First stop band for sound in a laminate of three layers

Longitudinal waves cross an infinite laminate of period 1, obeying −(p u′)′ = λ w u with λ = (2πν)². Its layers have thicknesses d = 0.1, 0.5 and 0.4, moduli p = 10, 20 and 10, and densities w = 2, 2 and 5. Bound the frequencies ν₁ and ν₂ at the edges of the first gap.

Bounds are rounded outwards (lower ones down, upper ones up). Percentages come from the printed numbers, and those after “at least” are rounded down.

The edges are the two lowest antiperiodic eigenvalues λⱼ = 1/xⱼ, and by Hadamard's theorem the period's transfer matrix has (2 + tr T)/4 = Π(1 − λxⱼ). A layer with r = d/p, m = wd and φ² = λrm multiplies (u, pu′) by [[cos φ, r sin φ/φ], [−λm sin φ/φ, cos φ]]. The running product T is a power series with exact rational coefficients, shown here cut short and rounded:

through layer | r | m | T₁₁ | T₁₂ | T₂₁ | T₂₂
1 | 0.01 | 0.2 | 1 − 0.001λ + 1.6667×10⁻⁷λ² | 0.01 − 3.3333×10⁻⁶λ | −0.2λ + 6.6667×10⁻⁵λ² | 1 − 0.001λ + 1.6667×10⁻⁷λ²
2 | 0.025 | 1 | 1 − 0.0185λ + 6.1208×10⁻⁵λ² | 0.035 − 0.0002575λ | −1.2λ + 0.0077333λ² | 1 − 0.0235λ + 8.3708×10⁻⁵λ²
3 | 0.04 | 2 | 1 − 0.1065λ + 0.0020172λ² | 0.075 − 0.0031308λ | −3.2λ + 0.1194λ² | 1 − 0.1335λ + 0.0027387λ²

The full, unrounded product has
(2 + tr T)/4 ≈ 1 − 0.06 λ + 0.001188979 λ² − 9.401996×10⁻⁶ λ³ + 3.975506×10⁻⁸ λ⁴ − 1.044609×10⁻¹⁰ λ⁵ + …

The xⱼ are the Green's operator's eigenvalues, all positive, and Newton's identities give its traces sₙ = Σ xⱼⁿ:
s₁ = Σr Σm/4 = 0.075×3.2/4 = 0.06
s₂ ≈ 0.06 s₁ − 0.001188979 × 2 ≈ 0.001222042
s₃ ≈ 0.06 s₂ − 0.001188979 s₁ + 9.401996×10⁻⁶ × 3 ≈ 3.018977×10⁻⁵
s₄ ≈ 0.06 s₃ − 0.001188979 s₂ + 9.401996×10⁻⁶ s₁ − 3.975506×10⁻⁸ × 4 ≈ 7.635034×10⁻⁷
s₅ ≈ 0.06 s₄ − 0.001188979 s₃ + 9.401996×10⁻⁶ s₂ − 3.975506×10⁻⁸ s₁ + 1.044609×10⁻¹⁰ × 5 ≈ 1.954184×10⁻⁸

Since x₁ ≤ s₁, ν₁ ≥ 0.649 (Lyapunov, Krein). The ratio sₙ/sₙ₋₁ bounds x₁ from below, being a weighted mean of the xⱼ. Likewise the roots of (s₃ − xs₂)(s₅ − xs₄) = (s₄ − xs₃)² are Ritz values, and bound x₁ and x₂ from below. From these s₂ to s₅, x² − 0.0384506x + 0.000325122 ≈ 0, so x₁ ≥ 0.025895 and x₂ ≥ 0.0125. Each leaves less of s₅ for the other: x₁⁵ + x₂⁵ ≤ s₅, with x₂ ≤ x₁, gives x₁ ≤ 0.028631 and x₂ ≤ 0.0240. The exact traces confirm all four. Without rounding, in terms of ν = 1/(2π√x), and ending at other traces, against a true gap of about 0.1184 (uncertified, from the roots of 2 + tr T):

last trace | ν₁ | ν₂ | share of the gap proved
1 | ≥ 0.649 | ≥ 0.918 | none
2 | [0.851, 1.116] | ≥ 1.01 | none
3 | [0.901, 1.013] | ≥ 1.01 | none
4 | [0.925, 1.000] | [1.02, 3.08] | 16.9%
5 | [0.940, 0.990] | [1.02, 1.43] | 25.3%
6 | [0.958, 0.973] | [1.056, 1.123] | 70.1%
7 | [0.9643, 0.9661] | [1.0784, 1.0882] | 94.8%
8 | [0.96507, 0.96525] | [1.0828, 1.0842] | 99.3%
9 | [0.965141, 0.965160] | [1.08348, 1.08365] | 99.9%

Nine traces take 7 ms and forbid 0.965160 < ν < 1.08348, a band 12% as wide as its central frequency. By their upper bounds, the two edges supply at least 45% and 35% of s₁, and 66% and 33% of s₃. The travel time is Σ√(rm) ≈ 0.0447 + 0.158 + 0.283, so Bragg's condition gives ν ≈ 1.03, inside the gap.